Bounds on the addition energy of a seven-site piece of the triangular lattice in the Hubbard model

The sites, with one orbital each, lie on a triangular grid:

 1   2   3       4
   5       6   7

The seven nearest-neighbour bonds are 1–2–3, 6–7, 1–5, 2–5, 3–6 and 4–7. The Hamiltonian is H = −t Σ hᵢⱼ + Σ εᵢnᵢ + U Σ nᵢ↑nᵢ↓, where hᵢⱼ = Σσ (c†ᵢσ cⱼσ + h.c.) hops along a bond. Here t = −1 and U = 8, so energies are in units of |t|. The site energy εᵢ is −2 on site 4, and 0 elsewhere.

E(N) is the lowest energy of this finite lattice model with N electrons and any spin. We bound Δ = E(10) + E(8) − 2E(9).

Bounds are rounded outwards (lower ones down, upper ones up). Differences and percentages come from the printed numbers.

The one-electron levels are −2.5002, −1.7028, −1, −0.8225, 0.3559, 1.4391 and 2.2305, so nine free electrons leave an open shell, with one in the orbital at 0.3559. Site by site, the frontier orbital is (0.28, −0.18, −0.62, 0.26, 0.28, −0.04, 0.60) at 0.3559.

energy | N = 8 | N = 9 | N = 10 | second difference
free electrons | −12.0510 | −11.6951 | −11.3392 | 0.0000
least interaction energy | 8 | 16 | 24 | 0
best determinant found (upper bounds) | 2.336 | 8.914 | 16.190 | 0.698
Lanczos vector (upper bounds) | 1.605 | 7.757 | 14.954 | 1.045

The Lanczos vectors have spins 0, 1/2 and 0. To prove Δ > 0, lower bounds on E(8) and E(10) must add up to more than 2×(7.757) = 15.514. For each N we minimize ⟨H⟩ over moments for which ⟨A†B⟩ is a positive semidefinite matrix and ⟨A†(Σnᵢ − N)⟩ = 0, averaging over the symmetry (1↔5), and verify the dual solution in interval arithmetic. For N = 9 every multiplet has a member with total Sᶻ = ½, so that is fixed too. At odd N, operators that lead to an impossible sector are set to annihilate the state. Rung 0 draws A and B from 1, cᵢσ, nᵢ, nᵢ↑nᵢ↓, cᵢ↑cᵢ↓ and the spins Sᵢ, and each later rung adds a family, all together with adjoints, spin-rotated images and i ↔ j.

rung | added | most moments | seconds | E(8) ≥ | E(9) ≥ | E(10) ≥ | Δ ≥ | Δ ≤
0 | – | 223 | 0.1 | −3.732 | 4.304 | 12.660 | −6.586 | 7.951
1 | nᵢ↓cᵢ↑ on the 7 sites | 317 | 0.1 | 0.535 | 7.070 | 14.175 | −0.804 | 2.419
2 | Sᶻᵢcⱼ↑ + S⁻ᵢcⱼ↓ on the 7 bonds | 615 | 0.4 | 1.286 | 7.600 | 14.803 | 0.575 | 1.359
3 | Sᶻᵢcₖ↑ + S⁻ᵢcₖ↓ on the 5 pairs i, k two bonds apart | 957 | 1.0 | 1.375 | 7.637 | 14.844 | 0.705 | 1.285
4 | c†ᵢσ cⱼσ′ and cᵢσ cⱼσ′ on the 7 bonds | 1296 | 1.5 | 1.398 | 7.666 | 14.867 | 0.751 | 1.227
5 | Sᶻᵢ(nⱼ↓ − ½)cⱼ↑ + S⁻ᵢ(nⱼ↑ − ½)cⱼ↓ on the 7 bonds | 1800 | 3.4 | 1.507 | 7.722 | 14.923 | 0.916 | 1.115
6 | S⁺ᵢcⱼ↓ on the 7 bonds | 2425 | 8.5 | 1.520 | 7.732 | 14.924 | 0.930 | 1.095
7 | nᵢcⱼ↑ on the 7 bonds | 3180 | 16 | 1.549 | 7.741 | 14.936 | 0.971 | 1.077

Rung 2 is the first to prove Δ > 0. By the last, nine electrons are favoured over both 8 and 10 for every chemical potential between 7.757 − 1.549 = 6.208 and 14.936 − 7.757 = 7.179. Rung 3 shows that the determinants' 0.698 is too low. The last brackets on the three energies are 0.056, 0.016 and 0.018 wide, which makes that on Δ 0.106 wide, or 10% of the trial states' |Δ|.

Rung 6 gives these bounds when it is told less about the sector.

rung 6 with | E(8) ≥ | E(9) ≥ | E(10) ≥ | Δ ≥ | Δ ≤
no condition on Sᶻ | 1.520 | 7.699 | 14.924 | 0.930 | 1.161
only ⟨Σnᵢ⟩ = N | 1.520 | 7.699 | 14.924 | 0.930 | 1.161

These are some of the last rung's uncertified moments, with the symmetry-averaged trial states' in brackets.

moment | N = 8 | N = 9 | N = 10
⟨n₁⟩ | 1.085 (1.076) | 1.274 (1.276) | 1.360 (1.357)
⟨n₂⟩ | 1.103 (1.090) | 1.322 (1.326) | 1.341 (1.340)
⟨n₃⟩ | 1.051 (1.043) | 1.105 (1.102) | 1.402 (1.406)
⟨n₄⟩ | 1.503 (1.539) | 1.788 (1.791) | 1.893 (1.896)
⟨n₆⟩ | 1.083 (1.083) | 1.089 (1.085) | 1.364 (1.365)
⟨n₇⟩ | 1.090 (1.093) | 1.149 (1.146) | 1.279 (1.278)
Σ⟨nᵢ↑nᵢ↓⟩ | 1.218 (1.217) | 2.154 (2.154) | 3.103 (3.104)

Around other electron numbers, rung 6 gives:

N | E(N) ≥ | E(N) ≤ | Δ ≥ | trial Δ | Δ ≤
5 | −6.537 | −6.472 | – | – | –
6 | −5.763 | −5.627 | 0.557 | 0.655 | 0.927
7 | −4.160 | −4.127 | 4.011 | 4.232 | 4.298
8 | 1.520 | 1.605 | 0.362 | 0.420 | 0.590
9 | 7.732 | 7.757 | 0.930 | 1.045 | 1.095
10 | 14.924 | 14.954 | 1.058 | 1.094 | 1.154
11 | 23.234 | 23.245 | 0.611 | 0.644 | 0.666
12 | 32.177 | 32.180 | – | – | –